Relaxation rate of a birth–death process with division

A count n = 0, 1, 2, … rises by one at rate b(n) = 1 + n (inflow + division) and falls by one at rate d(n) = 6 min(n, 2) + 2 max(n − 2, 0) (service + impatience). Bound the generator's gap Δ, with no cut-off on n.

Bounds are rounded outwards (lower ones down, upper ones up), and the constant B in Hardy's inequality is rounded up. Percentages come from the printed bounds.

For any observable f, the differences f(n+1) − f(n) decay under a tridiagonal matrix whose row n is −d(n), a(n) = b(n) + d(n+1), −b(n+1). Constants drop out, so its lowest level is Δ. A positive trial vector with successive ratios v(n) gives Chen's Barta-type bound Δ ≥ inf κ(n), κ = a(n) − d(n)/v(n−1) − b(n+1)v(n).
With v = 1, κ = 1 for n ≥ 2, and runs 5, 5, 1, 1, 1, 1, …. Its least value is at n = 2, so Δ ≥ 1.
With v = 5/3, κ = (2n + 43)/15 for n ≥ 2, and runs 11/3, 5.4, 47/15, 49/15, 3.4, 53/15, …. Its least value is at n = 2, so Δ ≥ 47/15.

From π(n+1)/π(n) = b(n)/d(n+1), the equilibrium π runs 0.83, 0.14, 0.023, 0.0050, …, with median 0. Hardy's inequality gives Δ ≥ 1/(4B), where B is the largest product of a tail's probability and the resistance Σ1/(πb) between it and the median. From the unrounded π, the largest is 0.1684 × 1.202 for n ≥ 1. So Δ ≥ 1/(4 × 0.203) ≥ 1.23.

To force κ ≥ x, take p(n) = b(n+1)v(n) from the pivots p(n) = a(n) − x − b(n)d(n)/p(n−1):
n | b | d | a | p at x = 3.9, rounded down | at 4.1, up
0 | 1 | 0 | 7 | 3.1 | 2.9
1 | 2 | 6 | 14 | 6.22 | 5.77
2 | 3 | 12 | 17 | 7.31 | 6.67
3 | 4 | 14 | 20 | 8.43 | 7.51
4 | 5 | 16 | 23 | 9.61 | 8.25
5 | 6 | 18 | 26 | 10.8 | 8.81
6 | 7 | 20 | 29 | 12.1 | 9.01
7 | 8 | 22 | 32 | 13.5 | 8.37
8 | 9 | 24 | 35 | – | 5.1
9 | 10 | 26 | 38 | – | −17
As p(7) ≥ (3/2)b(8), continue with v = 3/2. Then κ(8 + j) − 3.9 ≥ (5j + 3)/30 ≥ 0, so Δ ≥ 3.9. The pivot −17 shows that a finite block has a level at or below 4.1, so Δ ≤ 4.1.

The same two tests, with x optimized:
pivots kept | tail v | Δ ≥ | Δ ≤ | width over the best upper bound | seconds
4 | 13/8 | 3.40 | 4.68 | 32% | 0.02
8 | 13/9 | 3.940 | 4.17 | 5.7% | 0.02
12 | 9/7 | 3.9946 | 4.037 | 1.1% | 0.02
15 | 11/9 | 3.99910 | 4.011 | 0.30% | 0.02
19 | 7/6 | 3.99993 | 4.0016 | 0.042% | 0.02
23 | 8/7 | 3.99999 | 4.00021 | 0.0055% | 0.02
27 | 9/8 | 3.99999 | 4.00003 | <0.001% | 0.02

So 3.99999 ≤ Δ ≤ 4.00003, a width of under 0.001% of the upper bound. Hardy reaches 31% of that bound, and v = 5/3 reaches 78%. The test function n has ⟨b⟩/Var n ≈ 1.21/0.268, about 1.13 times that bound (uncertified).